Quantum bond vibrations in an acyclic C₁₃H₁₅⁺ skeleton

In a Su–Schrieffer–Heeger model without Coulomb terms, 12 π electrons in all, each of spin ½, move on 13 carbon atoms, bonded along 1–2–3–4–5–6–7–8–9–10, 5–13, 7–12, 8–11. The one-electron matrix h has −t on each of the 12 bonds, and each t is the coordinate of its own untruncated oscillator, with the potential (t − 1)²/κ and the quantum ω. In units of an unstrained bond's hopping, κ = 0.5 and ω = 0.1. Enclose the ground energy E, counted from the free oscillators' zero-point energy.

Bounds are rounded outwards (lower ones down, upper ones up), and both terms of a bond's energy are rounded so as to lower it. The tables' gaps come from the printed numbers.

At t = 1, det(x + h) = x(x¹² − 12x¹⁰ + 52x⁸ − 100x⁶ + 85x⁴ − 28x² + 3). The occupied Hückel levels are −2.169, −1.855, −1.452, −1.092, −0.577, −0.471, which before rounding give −15.231. A Lewis structure that doubles 1–2, 3–4, 5–13, 7–12, 8–11, 9–10, at t = 1.5, gives E ≤ −6·2.5 = −15.

At any geometry the electrons' energy is at least −tr|X| − μ, with X = h − μ, and tr|X| ≤ tr(A + XA⁻¹X)/2 for every matrix A > 0. That is quadratic in the t's, so H lies above a set of softened harmonic oscillators. For μ = 0 and a diagonal A, each atom adds −A/2. A bond gains −ct², with c the mean of 1/A on its two atoms, and its ground energy is −c/(1 − κc) + (ω/2)(√(1 − κc) − 1).
A = 1.9, as in McClelland's bound, gives E ≥ −13·0.95 − 12(0.7143 + 0.0071) = −21.0068. Better, take A = 1.4 on the five atoms with one bond, 1.9 on the five atoms with two bonds and 2.3 on the three atoms with three bonds:
two bonds of type 1–2: c = 165/266, 1 − κc = 367/532, energy −0.8992 − 0.0085
three bonds of type 1–3: c = 185/322, 1 − κc = 459/644, energy −0.8062 − 0.0078
two bonds of type 2–2: c = 10/19, 1 − κc = 14/19, energy −0.7143 − 0.0071
four bonds of type 2–3: c = 210/437, 1 − κc = 332/437, energy −0.6326 − 0.0065
one bond of type 3–3: c = 10/23, 1 − κc = 18/23, energy −0.5556 − 0.0058
So E ≥ −(5·1.4 + 5·1.9 + 3·2.3)/2 − 2·0.9077 − 3·0.814 − 2·0.7214 − 4·0.6391 − 1·0.5614 = −20.518.

From above, relaxing the bonds to t = 1 + κp, with p the bond order, moves the levels to −2.76, −2.41, −1.94, −1.52, −0.91, −0.76, at an elastic cost of 2.715. From the unrounded levels, that determinant gives E ≤ −17.904, and mixing in states with one phonon and one electron–hole pair gives E ≤ −17.932 (30 ms). The unrounded levels' HOMO–LUMO gap goes from 0.471 to 0.760. The tables give upper minus lower bound relative to the upper bound's gain over Hückel, here 2.701. The choice A = |X|, with μ at the Fermi level, makes the inequality exact at one geometry. At the relaxed one its diagonal is 1.33, 1.82, 1.71, 1.66, 2.12, 1.50, 2.10, 2.05, 1.79, 1.37, 1.26, 1.16, 1.14. The first two rows are worked above, and each later bound is a separate certificate with a full matrix A.
A | E ≥ | gap
a number | −21.0068 | 114%
by number of bonds | −20.518 | 96%
|X| with every t ≈ 1.32 | −18.433 | 19%
|X| at the relaxed geometry | −18.062 | 4.8%
optimized (40 ms) | −18.058 | 4.7%

At the relaxed geometry the comparison potential touches the true one and is convex, so for classical nuclei that geometry is the global minimum (to 10⁻⁶ in energy). The optimized A leaves frequencies of 0.56, 0.59, 0.67, 0.70, 0.72, 0.75, 0.77, 0.80, 0.85, 0.85, 0.87, 0.88 times ω. Against the determinant it loses 0.154, 2.4% of that in the potential's minimum and 97.6% in zero-point energy, while the phonon admixture gains 0.028. Uncertified:
bonds | Hückel p | relaxed t | mean t in the lower bound
1–2 | 0.88 | 1.46 | 1.45
2–3 | 0.47 | 1.20 | 1.21
3–4 | 0.81 | 1.43 | 1.42
4–5 | 0.42 | 1.18 | 1.19
5–6 | 0.53 | 1.26 | 1.26
5–13 | 0.71 | 1.37 | 1.37
6–7 | 0.55 | 1.27 | 1.27
7–8 | 0.36 | 1.16 | 1.16
7–12 | 0.72 | 1.38 | 1.37
8–9 | 0.42 | 1.18 | 1.18
8–11 | 0.83 | 1.44 | 1.43
9–10 | 0.91 | 1.47 | 1.46

one change | range of relaxed t | E ≥, relaxed A | E ≥, optimized A | E ≤ | gap
ω = 0.03 | as above | −17.952 | −17.952 | −17.913 | 1.5%
ω = 0.3 | as above | −18.377 | −18.344 | −17.979 | 13%
ω = 0.5 | as above | −18.692 | −18.614 | −18.020 | 21%
ω = 1 | as above | −19.479 | −19.237 | −18.101 | 40%
κ = 0.1 | 1.04 to 1.09 | −15.796 | −15.795 | −15.765 | 5.6%
κ = 0.2 | 1.07 to 1.18 | −16.361 | −16.360 | −16.302 | 5.4%
κ = 0.3 | 1.10 to 1.28 | −16.927 | −16.925 | −16.843 | 5.1%
κ = 1.2 | 1.32 to 2.15 | unstable | −22.070 | −21.817 | 3.8%
κ = 1.5 | 1.38 to 2.44 | unstable | −23.819 | −23.510 | 3.7%